Quantum Max Cut on a graph with 7 vertices and 14 edges

On 7 qubits, hᵢⱼ = (1 − SWAPᵢⱼ)/2 projects on a singlet. Bound the top eigenvalue λ of Σ hᵢⱼ over the 14 edges 1–2, 1–4, 2–3, 2–5, 2–6, 2–7, 3–4, 3–7, 4–5, 4–6, 4–7, 5–6, 5–7, 6–7.

Bounds are rounded outwards (lower ones down, upper ones up). Percentages come from the printed bounds, and the share of λ that the matching achieves is rounded down.

Any state's score bounds λ from below. A maximum cut, {1,3,5,6} | {2,4,7}, misses 2–7, 4–7, 5–6, and scores 11/2 as a product state. Singlets on the matching 1–2, 4–6, 5–7 leave 1/4 on the other edges, and score 3 + 11/4 = 5.75.

From above, a star of d edges has Σh ≤ (d+1)/2, so the positive parts of 2⟨h⟩ − 1 form a fractional matching. Its dual, yᵢ + yⱼ ≥ 1 with y = 1/2 on every vertex, gives λ ≤ (14 + 3.5)/2 = 8.75.

Squares of Hermitian operators are nonnegative, and expand by h² = h and {hᵢⱼ, hᵢₖ} = (hᵢⱼ + hᵢₖ − hⱼₖ)/2. Images are under the 4 symmetries generated by (5 6) and (2 4).
  (3 − 2(h₁₂ + h₁₄))² = 9 − 6(h₁₂ + h₁₄) − 2h₂₄, weight 65
  (5 − 2(h₁₂ + h₂₃ + h₂₅ + h₂₆) − h₂₇)² = 25 − 9(h₁₂ + h₂₃ + h₂₅ + h₂₆) − 5h₂₇ − 2(h₁₃ + h₁₅ + h₁₆ + h₃₅ + h₃₆ + h₅₆) − (h₁₇ + h₃₇ + h₅₇ + h₆₇), weight 52, 2 images
  (6 − 3(h₂₃ + h₃₄) − 4h₃₇)² = 36 − 16.5(h₂₃ + h₃₄) − 20h₃₇ − 4.5h₂₄ − 6(h₂₇ + h₄₇), weight 14
  (10 − 4(h₂₅ + h₄₅) − 7h₅₆ − 5h₅₇)² = 100 − 32(h₂₅ + h₄₅) − 45.5h₅₆ − 37.5h₅₇ − 8h₂₄ − 14(h₂₆ + h₄₆) − 10(h₂₇ + h₄₇) − 17.5h₆₇, weight 5, 2 images
  (10 − 4(h₂₇ + h₄₇) − 5(h₃₇ + h₅₇ + h₆₇))² = 100 − 26(h₂₇ + h₄₇) − 30(h₃₇ + h₅₇ + h₆₇) − 10(h₂₃ + h₂₅ + h₂₆ + h₃₄ + h₄₅ + h₄₆) − 8h₂₄ − 12.5(h₃₅ + h₃₆ + h₅₆), weight 16
The weighted sum is ≥ 0, with constant 65×9 + 2×52×25 + 14×36 + 2×5×100 + 16×100 = 6289. Dropping non-edges, each coefficient of −h should reach 859:
  1–2, 1–4: 65×6 + 52×9 = 858, short by 1 each
  2–3, 3–4: 52×9 + 14×16.5 + 16×10 = 859
  2–5, 2–6, 4–5, 4–6: 52×9 + 5×32 + 5×14 + 16×10 = 858, short by 1 each
  2–7, 4–7: 52×5 + 14×6 + 2×5×10 + 16×26 = 860
  3–7: 2×52×1 + 14×20 + 16×30 = 864
  5–6: 2×52×2 + 2×5×45.5 + 16×12.5 = 863
  5–7, 6–7: 2×52×1 + 5×37.5 + 5×17.5 + 16×30 = 859
Since h ≤ 1, λ ≤ (6289 + 6)/859 < 7.3283.

Diagonalization certifies 6.99999 ≤ λ ≤ 7.00001. Measured from the lower end, the stars are 25% off and these squares 4.7%. At level k of a hierarchy, a semidefinite program finds the best sum of squares of degree-k polynomials in Paulis or swaps:
  Pauli level 1 (12 moments): λ ≤ 9.5001, 36% off
  swap level 1 (53 moments): λ ≤ 7.00001, <0.001% off
  Pauli level 2 (53 moments): λ ≤ 7.00001, <0.001% off
  swap level 2 (89 moments, 0.7 s): λ ≤ 7.00001, <0.001% off

Total spin 7/2 scores 0. For each lower total spin S, the top eigenvalue, and its bound from swap level 1 with ⟨hS²⟩ = S(S+1)⟨h⟩ imposed:
  S = 5/2, irrep [6,1], dimension 7 − 1 = 6: 3.5; bound 3.501
  S = 3/2, irrep [5,2], dimension 21 − 7 = 14: 6; bound 6.001
  S = 1/2, irrep [4,3], dimension 35 − 21 = 14: 7; bound 7.001
Only S = 1/2 has a bound reaching λ.

By the printed squares alone, the matching achieves 5.75/7.3283 ≥ 78.4% of λ.